Spin conditions in density-matrix bounds: ZnAs at 3.1 Å, (5e, 7o)

The bond is stretched from 2.56 to 3.1 Å. H is the Coulomb Hamiltonian of 5 electrons in the 7 natural orbitals of a CASSCF/cc-pVDZ solution, averaged equally over ⁴A₂ and ²A₂, with 29 inner orbitals (15 a₁, 2 a₂, 6 b₁, 6 b₂) kept full. This finite model is defined by its integrals in double precision, and its lower bounds say nothing about the continuum.

Orbitals (C2v labels; main atomic weights):
1 (a₁): σ; Zn 4s 71%, As 4p 28%
2 (a₁): σ*; As 4p 64%, Zn 4s 27%
3 (b₁), 4 (b₂): As 4pπ
5 (a₁): Zn 4pσ
6 (b₁), 7 (b₂): Zn 4pπ

The determinant Φ with occupations |2111000⟩ and unpaired spins up lies at −4011.9951 hartree. E is H's lowest quartet eigenvalue, in millihartree (mEh) from there, and −E will be called the correlation energy. How much does each way of imposing the spin tighten the lower bound, and can the bounds order the quartet and the doublet of this H?

Energy bounds are rounded outwards (lower ones down, upper ones up). The gaps and percentages that follow come from the printed numbers, and are rounded up where marked ≤.

⟨H⟩ is linear in the one- and two-electron density matrices (the moments), so its minimum under conditions that every state obeys is a lower bound, here certified in interval arithmetic. The minimizing moments are called the optimum. With annihilators a, occupations n = a†a and their total N, ⟨B†B⟩ ≥ 0 for any linear combination B of monomials aa (D), a†a† (Q) or a†a (G). For aaa (T1) or a†aa (T2), the three-electron terms cancel in ⟨B†B + BB†⟩ ≥ 0. T2′ is ⟨B†B + CC†⟩ ≥ 0, where C is of type a†aa and B adds single annihilators to it.

Full CI (64 ⁴A₂ functions) gives a state Ψ with the leading weights |2111000⟩ 0.889, |1111100⟩ 0.029, |1211000⟩ 0.026, |0111020⟩ 0.012, |0111002⟩ 0.012, |0111200⟩ 0.0088 and occupations 1.861, 1.007, 1.000, 1.000, 0.056, 0.038, 0.038. Ψ proves E ≤ −41.042 and is numerically exact, so a lower bound's gap to that is its own slack. The lowest doublet (²A₂, led by |2111000⟩ 0.892, |1111100⟩ 0.046) is at most 5.430 and the lowest sextet (⁶B₁, led by |1111001⟩ 0.976, |1011101⟩ 0.022) is at most 116.6.

With only ⟨X(N − 5)⟩ = 0, for X = 1 or a†a, every spin is admitted. ⟨X(S_z − 3/2)⟩ = 0 admits every S ≥ 3/2. ⟨S²⟩ = 15/4 on spin-averaged moments admits mixtures, such as 5/8 doublet and 3/8 sextet (5/8×3/4 + 3/8×35/4 = 15/4). Those trial states give 5/8×5.430 + 3/8×116.6 ≈ 47.1, which is above E, so this mixture does no harm. One can also fix ⟨S²⟩ together with any S_z of the quartet. In the top component, S_z = 3/2, which is Ψ's and has 4 ↑ and 1 ↓ electrons, ⟨S₋S₊⟩ = 15/4 − 3/2×5/2 = 0, so ⟨XS₊⟩ = 0 as well.

Lower bounds on E, with gaps over the correlation energy (– was not run):
imposed | moments | DQG | DQG+T1 | DQG+T1+T2′ | seconds | ⟨S²⟩ at DQG
no spin | 209 | −46.81 (14%) | −45.01 (9.7%) | −41.230 (0.46%) | 0.09/0.2/0.8 | 3.38
S², averaged | 209 | −46.44 (13%) | −44.49 (8.4%) | −41.225 (0.45%) | 0.08/0.2/1.0 | 3.75
S_z = 3/2 alone | 503 | −41.093 (0.12%) | −41.069 (0.066%) | – | 0.4/0.7 | 3.75
S², S_z = 1/2 | 503 | −45.16 (10%) | −43.77 (6.6%) | – | 0.3/0.6 | 3.75
S², S_z = 3/2, S₊ | 503 | −41.087 (0.11%) | −41.067 (0.061%) | −41.044 (≤ 0.0049%) | 0.4/0.8/4.2 | 3.75

The top component closes 99.2% of the averaged DQG gap. In a true quartet, the projection theorem gives that component's n↑, n↓ = n/2 ± 2/5 ⟨s·S⟩ for an orbital with occupation n and spin s. At the DQG optima (uncertified):
orbital | n↑, n↓ in Ψ | top component | averaged n | averaged ⟨s·S⟩ | implied n↑, n↓
1 | 0.960, 0.902 | 0.960, 0.902 | 1.858 | 0.043 | 0.946, 0.912
2 | 0.962, 0.046 | 0.962, 0.045 | 1.000 | 1.142 | 0.957, 0.043
3 | 0.999, 0.001 | 0.999, 0.001 | 1.001 | 1.273 | 1.010, −0.009
4 | 0.999, 0.001 | 0.999, 0.001 | 1.001 | 1.273 | 1.010, −0.009
5 | 0.041, 0.015 | 0.041, 0.015 | 0.057 | 0.006 | 0.031, 0.026
6 | 0.020, 0.018 | 0.020, 0.018 | 0.041 | 0.006 | 0.023, 0.018
7 | 0.020, 0.018 | 0.020, 0.018 | 0.041 | 0.006 | 0.023, 0.018
No quartet has n₃↑ = 1.010, n₃↓ = −0.009, n₄↑ = 1.010 or n₄↓ = −0.009.

Even in the top component, the DQG optimum violates T1, for example on orbitals 3 [As 4pπ] and 6 [Zn 4pπ]. Take B₁ = a₆↓a₆↑a₃↑ and B₂ = a₆↑a₃↓a₃↑ (braces are anticommutators).
rounded mean of | Ψ | DQG
{B₁†, B₁} = n₃↑n₆↑n₆↓ + (1−n₃↑)(1−n₆↑)(1−n₆↓) = 1 − n₃↑ − n₆↑ − n₆↓ + n₃↑n₆↑ + n₃↑n₆↓ + n₆↑n₆↓ | 0.018330 | 0.018304
{B₂†, B₂} = n₃↑n₃↓n₆↑ + (1−n₃↑)(1−n₃↓)(1−n₆↑) | 0.000606 | 0.000569
{B₁†, B₂} = −[n₃↑n₆↑ − (1−n₃↑)(1−n₆↑)]a†₆↓a₃↓ = (1 − n₃↑ − n₆↑)a†₆↓a₃↓ | −0.003277 | −0.003289
In the last column the cross term's size exceeds the Cauchy–Schwarz limit √(0.018304×0.000569) = 0.003227. For B = B₁ + 5B₂, ⟨B†B + BB†⟩ = 0.018304 + 25×0.000569 − 10×0.003289 = −0.000361, against 0.000710 in Ψ. Alone, this 2×2 block gains next to nothing.

There too, the DQG optimum violates T2, for example on orbitals 4 [As 4pπ] and 6, 7 [Zn 4pπ]. Take B₁ = a†₆↑a₇↓a₄↑ and B₂ = a†₆↑a₄↓a₄↑.
rounded mean of | Ψ | DQG
{B₁†, B₁} = n₄↑(1−n₆↑)n₇↓ + (1−n₄↑)n₆↑(1−n₇↓) = n₆↑ − n₄↑n₆↑ + n₄↑n₇↓ − n₆↑n₇↓ | 0.018289 | 0.018311
{B₂†, B₂} = n₄↑n₄↓(1−n₆↑) + (1−n₄↑)(1−n₄↓)n₆↑ | 0.000603 | 0.000575
{B₁†, B₂} = [n₄↑(1−n₆↑) − (1−n₄↑)n₆↑]a†₇↓a₄↓ = (n₄↑ − n₆↑)a†₇↓a₄↓ | −0.003246 | −0.003262
In the last column the cross term's size exceeds the Cauchy–Schwarz limit √(0.018311×0.000575) = 0.003245. For B = B₁ + 6B₂, ⟨B†B + BB†⟩ = 0.018311 + 36×0.000575 − 12×0.003262 = −0.000133, against 0.001045 in Ψ. Alone, this 2×2 block gains next to nothing.

With averaged moments, the DQG optimum violates T1, for example on orbitals 3 [As 4pπ] and 6 [Zn 4pπ]. For B = a₆↑a₃↓a₃↑, {B†, B} = n₃↑n₃↓n₆↑ + (1−n₃↑)(1−n₃↓)(1−n₆↑) = 1 − n₃↑ − n₃↓ − n₆↑ + n₃↑n₃↓ + n₃↑n₆↑ + n₃↓n₆↑ has the mean 0.001 in the averaged Ψ, but −0.004 in that optimum.

The doublet is bounded with averaged moments and ⟨S²⟩ = 3/4. With the top component's bounds and the two trial energies, that encloses its height above the quartet.
conditions | doublet ≥ | at least | at most
DQG | −15.2 | −15.2 − (−41.042) = 25.842 | 5.430 − (−41.087) = 46.517
DQG+T1 | −11.62 | −11.62 − (−41.042) = 29.422 | 5.430 − (−41.067) = 46.497
DQG+T1+T2′ | 3.500 | 3.500 − (−41.042) = 44.542 | 5.430 − (−41.044) = 46.474
DQG proves that the quartet is the lower of the two in these orbitals, and the last rung pins the splitting to a width of 1.932, or 4.2% of the trial energies' difference.